A Landau-level droplet of six spin-polarized fermions at L = 28 with V₁ repulsion: bounds from smaller clusters

Six spin-polarized fermions in the plane are restricted to one Landau level, with orbitals of angular momentum 0, 1, 2, … and total angular momentum L = 28, which leaves 71 states. A pair of relative angular momentum m (odd) has the energy V_m = 1 at m = 1 and 0 beyond. Bound the least interaction energy E.

Bounds are rounded outwards (lower ones down, upper ones up). Gaps come from the printed numbers.

The energy is Σ V_m n_m, where n_m ≥ 0 is the mean number of pairs with that m, so conditions on the n_m bound it from below. The m of the 15 pairs sum to 6/2 times the part of L that isn't in the centre of mass, so Σ m n_m ≤ 6·28/2 = 84, a mean m ≤ 28/5. That allows n₃ = 15, so it gives only E ≥ 0.

The guiding-centre structure factor at wave number √x is a mean square. Averaged over directions, that says S(x) = 3 exp(x/2) + Σ n_m L_m(x) ≥ 0, with Laguerre's L_m. With the first term rounded up, that optimum has S(1) ≈ 4.95 + 15·(−0.667) ≈ −5.1. Imposing it at 19 points up to x = 5 moves the optimum to n₃ ≈ 9.53, n₅ ≈ 1.28, n₁₁ ≈ 2.73 and n₁₃ ≈ 1.46, and gains nothing.

Clusters give another bound. Let e_k(M) be the least energy of k particles with angular momentum M. Any k of the six have the same energy per pair as the whole, and a mean internal M ≤ 28(k − 1)/5, so the lower convex hull of e_k over all M ≤ 28 bounds that energy. Only M near the mean are listed, but the hull also takes in the others, bounded by diagonalization or by the hull for k − 1.
k = 3, mean M ≤ 56/5: the bound on e₃(9) is already 0, so there is no gain.
k = 4, mean M ≤ 84/5: for M = 12 to 21, e₄ ≥ 1.2918, 1.2918, 0.4567, 0.4567, 0.4567, 0.4567, 0, 0, 0, 0. The hull rests on M = 14 and 18, so E ≥ (15/6)·[(3/10)·0.4567 + (7/10)·0] ≥ 0.34.
k = 5, mean M ≤ 112/5: for M = 18 to 27, e₅ ≥ 1.9021, 1.9021, 1.3352, 1.3352, 0.9918, 0.9918, 0.9918, 0.4191, 0.4191, 0.4191. The hull rests on M = 20 and 25, so E ≥ (15/10)·[(13/25)·1.3352 + (12/25)·0.4191] ≥ 1.34.

From above, the best single configuration, in the orbitals 2, 3, 4, 5, 6, 8, has n₁, n₃, …, n₁₅ ≈ 3.51, 2.56, 2.78, 2.65, 1.98, 1.10, 0.42, 0 and, from all its unrounded n_m, E ≤ 3.51. Diagonalization gives 2.49, 4.69, 2.65, 1.85, 1.28, 0.82, 0.57, 0.43 and E ≤ 2.50, with one unit of L in the centre of mass.
bound | largest matrix | E ≥ | gap/2.50 | time
pairs | 1 | 0.00 | 100% | –
pairs and S(x) | 1 | 0.00 | 100% | 9 ms
k = 3 | 21 | 0.00 | 100% | 10 ms
k = 4 | 54 | 0.34 | 86% | 10 ms
k = 5 | 141 | 1.34 | 46% | 30 ms

For L = 25 to 30, the best of these methods, rerun at each L, put E in [2.00, 2.76], [1.78, 2.76], [1.56, 2.50], [1.34, 2.50], [1.12, 2.19], [0.90, 1.55].